Magnetization steps of spins 3/2 on a ring of 7 with second-neighbour bonds

All 7 sites have spin s = 3/2. H = Σ J Sᵢ·Sⱼ over 14 bonds:
J = 1 on 1–2, 1–3, 1–6, 1–7, 2–3, 2–4, 2–7, 3–4, 3–5, 4–5, 4–6, 5–6, 5–7, 6–7
Bound the lowest energy E(S) of each total spin. With M the total Sᶻ, which M are provably the ground state's in H − hM?

Bounds on E(S) are rounded outwards (lower ones down, upper ones up), and the largest ε is rounded up. Gaps, steps and percentages come from the printed numbers.

The polarized state has E(21/2) = 14×2.25 = 31.5. A magnon Σ uᵢS⁻ᵢ lowers this by ε if εuᵢ = Σⱼ J sⱼ(uᵢ − uⱼ). Here Σⱼ J sⱼ is 6 on every site, which leads to ε(ε³ − 21ε² + (567/4)ε − 2457/8)² = 0. The largest ε is the top root of ε³ − 21ε² + (567/4)ε − 2457/8, just under 9.3705 (2-fold). With each spin split into 2s spins 1/2, magnons are bosons whose hard cores and SᶻSᶻ repulsion (J > 0) only raise the energy, so E(21/2 − k) ≥ 31.5 − 9.3705k, and ε is the saturation field.

For S = 7/2, split H − 3.25M into solvable pieces, whose minima add up to a lower bound. S(A) sums the spins on the sites A, and a ⊗ b → c gives the sizes of two spins and of their sum. M′ is a piece's own M:
  0.5 S₁·S₃ − 0.5M′ is least at 3/2 ⊗ 3/2 → 0: 0.5×(−3.75) − 0.5×0 = −1.875; likewise S₁·S₆, S₂·S₄, S₂·S₇, S₃·S₅, S₄·S₆ and S₅·S₇
  0.25 S(1,2,3)² − 0.75M′ is least at spin 1/2: 0.25×0.75 − 0.75×(1/2) = −0.1875; likewise S(1,2,7)², S(1,6,7)², S(2,3,4)², S(3,4,5)², S(4,5,6)² and S(5,6,7)²
Bonds in several pieces get their full J: 2×0.5 = 1 on 1–2, 1–3 (and bonds equivalent by symmetry). The pieces' fields total 3×0.75 + 2×0.5 = 3.25 on every site. Subtract the squares' s(s+1) terms, 19.6875. The sum is −7×1.875 − 7×0.1875 − 19.6875 = −34.125, so at M = S, E(S) ≥ −34.125 + 3.25S.

A moment bound minimizes ⟨H⟩ requiring only ⟨O†O⟩ ≥ 0 for spin polynomials O of a given degree (at degree 3, scalars and vectors on connected sites), and that S² acts as S(S+1) in the moments used. From degree 2 it also uses two facts about a sector's lowest state: ⟨[H, Sᵢ·Sⱼ×Sₖ]⟩ = 0, and ⟨[O, [H, O]]⟩ ≥ 0 for O = Σ c Sᵢ·Sⱼ. At S = 7/2 the sizes are 3 (<0.1 s), 27 (<0.1 s) and 154 (0.2 s) moments. Certified bounds on E(S), with the pieces retuned for each S:
S | multiplets | magnons ≥ | pieces ≥ | degree 1 ≥ | degree 2 ≥ | degree 3 ≥ | trial ≤
19/2 | 6 | 22.129 | 21.750 | 15.018 | 21.952 | 22.129 | 22.130
17/2 | 21 | 12.759 | 12.000 | 6.540 | 13.311 | 13.560 | 13.636
15/2 | 56 | 3.388 | 3.250 | −1.046 | 5.583 | 5.899 | 6.019
13/2 | 119 | −5.982 | −4.500 | −7.739 | −1.241 | −0.864 | −0.719
11/2 | 210 | −15.353 | −11.250 | −13.540 | −7.161 | −6.737 | −6.578
9/2 | 315 | −24.723 | −17.000 | −18.448 | −12.171 | −11.722 | −11.557
7/2 | 400 | −34.094 | −22.750 | −22.464 | −16.266 | −15.819 | −15.659
5/2 | 426 | −43.464 | −25.875 | −25.588 | −19.445 | −19.025 | −18.874
3/2 | 364 | −52.835 | −28.125 | −27.819 | −21.700 | −21.331 | −21.212
1/2 | 210 | −62.205 | −28.875 | −29.157 | −23.016 | −22.681 | −22.669

Relative to the spectrum's width, about 31.5 + 22.669 = 54.169, the worst gaps to the trial energies are 73% for magnons (at S = 1/2), 13% for pieces (at S = 7/2), 13% for degree 1 (at S = 19/2), 1.1% for degree 2 (at S = 9/2) and 0.30% for degree 3 (at S = 9/2).

M = S is lowest wherever its trial energy − hS is below the lower bound − hS′ of every other spin S′. That proves these steps below saturation:
  M = 1/2 between h = 0 and −21.331 + 22.669 = 1.338
  M = 3/2 between h = −21.212 + 22.681 = 1.469 and −19.025 + 21.212 = 2.187
  M = 5/2 between h = −18.874 + 21.331 = 2.457 and −15.819 + 18.874 = 3.055
  M = 7/2 between h = −15.659 + 19.025 = 3.366 and −11.722 + 15.659 = 3.937
  M = 9/2 between h = −11.557 + 15.819 = 4.262 and −6.737 + 11.557 = 4.82
  M = 11/2 between h = −6.578 + 11.722 = 5.144 and −0.864 + 6.578 = 5.714
  M = 13/2 between h = −0.719 + 6.737 = 6.018 and 5.899 + 0.719 = 6.618
  M = 15/2 between h = 6.019 + 0.864 = 6.883 and 13.56 − 6.019 = 7.541
  M = 17/2 between h = 13.636 − 5.899 = 7.737 and 22.129 − 13.636 = 8.493
  M = 19/2 between h = 22.13 − 13.56 = 8.57 and 31.5 − 22.13 = 9.37
The widest of these, at 1/21 of the full M, spans 14% of the saturation field.